Seven quantum particles joined as a network of 10 bonds: bounds from springs

Seven distinguishable particles of mass 1 move in the three-dimensional continuum at zero total momentum. They are bonded along 13, 14, 15, 16, 17, 23, 24, 25, 45, 67, and H = Σpᵢ²/2mᵢ + Σ_bonds v(r), with ħ = 1. Bound the ground-state energy E for v = ln r and v = r⁴.

Bounds are rounded outwards (lower ones down, upper ones up), and the constants in their formulas in the safe direction; error margins can move even an exact value by one in its last digit. Percentages come from the printed numbers.

If the kinetic energy is at least Σap², with each p conjugate to its bond, then E is at least the sum of the lowest levels e(a) of ap² + v. The naive split divides each particle's 1/2m equally among its bonds. Any springs kr²/2 on the bonds give a split that wastes nothing: if their ground state has ⟨r²⟩ = (3/2)D on a bond, then a = kD²/2 and p = Σₗ⟨rₗ·r⟩pₗ/⟨r²⟩ (optimized Hall–Post). In the tables D, a and e are rounded down in turn, and sums count each bond of a row. For k = 1 the normal modes' z = ω² solve (z − 2)(z − 3)(z − 4)(z³ − 11z² + 33z − 21) = 0, and are 0.867, 2, 3, 3.86, 4, 6.27, so Σω = ΣD ≈ 10.55.
bonds | naive a | D | a
13 | 1/10 + 1/4 = 7/20 | 1.08665 | 0.59040
14, 15 | 1/10 + 1/6 = 4/15 | 0.98310 | 0.48324
16, 17 | 1/10 + 1/4 = 7/20 | 1.07570 | 0.57856
23 | 1/6 + 1/4 = 5/12 | 1.13163 | 0.64029
24, 25 | 1/6 + 1/6 = 1/3 | 1.02808 | 0.52847
45 | 1/6 + 1/6 = 1/3 | 0.99999 | 0.49999
67 | 1/4 + 1/4 = 1/2 | 1.15470 | 0.66666

For v = ln r, scaling gives e(a) ≥ 1.04433 + (ln a)/2. The best springs obey k ∝ 1/D, solved by iteration (0.06 s) and rounded.
bond | naive e | e at k = 1 | tuned k | D | a | e
13 | 0.5194 | 0.78085 | 0.85 | 1.17059 | 0.58236 | 0.77399
14 (×2) | 0.3834 | 0.68070 | 1 | 0.99808 | 0.49808 | 0.69583
16 (×2) | 0.5194 | 0.77072 | 0.85 | 1.17240 | 0.58417 | 0.77554
23 | 0.6065 | 0.82141 | 0.81 | 1.23283 | 0.61554 | 0.80170
24 (×2) | 0.4950 | 0.72544 | 0.94 | 1.06107 | 0.52915 | 0.72608
45 | 0.4950 | 0.69774 | 0.99 | 1.01015 | 0.50509 | 0.70282
67 | 0.6977 | 0.84159 | 0.77 | 1.29369 | 0.64434 | 0.82456
Summing over bonds gives E ≥ 5.1142 (naive), 7.49531 (k = 1) and 7.49797 (tuned k). Parabolas α + 0.447 kr²/2 that touch v lie above it, so envelope theory gives Σα + (3/2)Σω ≤ −0.4272 + 14.9609 × √0.447, and E ≤ 9.5754. A Gaussian with variances sD has ⟨H⟩ ≤ 3.7403/s + 5 ln s + 4.1819, so E ≤ 7.7306 at s = 0.748. Write it as exp(−ρ²/4s). Any function of this hyperradius ρ sees at most −0.83118∇² + 10 ln ρ − 9.9870 in 18 dimensions, the operator that reproduces those terms, so E ≤ 7.6846.
Thus 7.49797 ≤ E ≤ 7.6846. Relative to ⟨T⟩ = 5, the three splits fall short by 51%, 3.8% and 3.7%, and the envelope misses by 38%. Tuning the springs closes 1% of the gap left at k = 1.

For v = r⁴, scaling gives e(a) ≥ 3.79967 a^(2/3). The best springs obey k ∝ D, solved by iteration (0.06 s) and rounded.
bond | naive e | e at k = 1 | tuned k | D | a | e
13 | 1.887 | 2.6740 | 0.96 | 1.11212 | 0.59366 | 2.6839
14 (×2) | 1.574 | 2.3398 | 0.89 | 1.03383 | 0.47561 | 2.3151
16 (×2) | 1.887 | 2.6382 | 0.95 | 1.10013 | 0.57488 | 2.6270
23 | 2.119 | 2.8226 | 0.99 | 1.14870 | 0.65315 | 2.8603
24 (×2) | 1.826 | 2.4836 | 0.92 | 1.07145 | 0.52808 | 2.4824
45 | 1.826 | 2.3936 | 0.9 | 1.05263 | 0.49861 | 2.3892
67 | 2.393 | 2.8996 | 1 | 1.16444 | 0.67796 | 2.9323
Summing over bonds gives E ≥ 18.799 (naive), 25.7130 (k = 1) and 25.7147 (tuned k). Parabolas α + 3.65 kr²/2 that touch v lie below it, so envelope theory gives Σα + (3/2)Σω ≥ −7.323 + 15.327 × √3.65, and E ≥ 21.959. A Gaussian with variances sD has ⟨H⟩ ≤ 3.8320/s + 178.12 s², so E ≤ 26.039 at s = 0.221. Functions of its hyperradius see at most −0.85156∇² + 0.49478 ρ⁴ in 18 dimensions, so E ≤ 25.954.
Thus 25.7147 ≤ E ≤ 25.954. Relative to the best upper bound, the three splits fall short by 28%, 0.93% and 0.92%, and the envelope misses by 15%. Tuning the springs closes under 1% of the gap left at k = 1.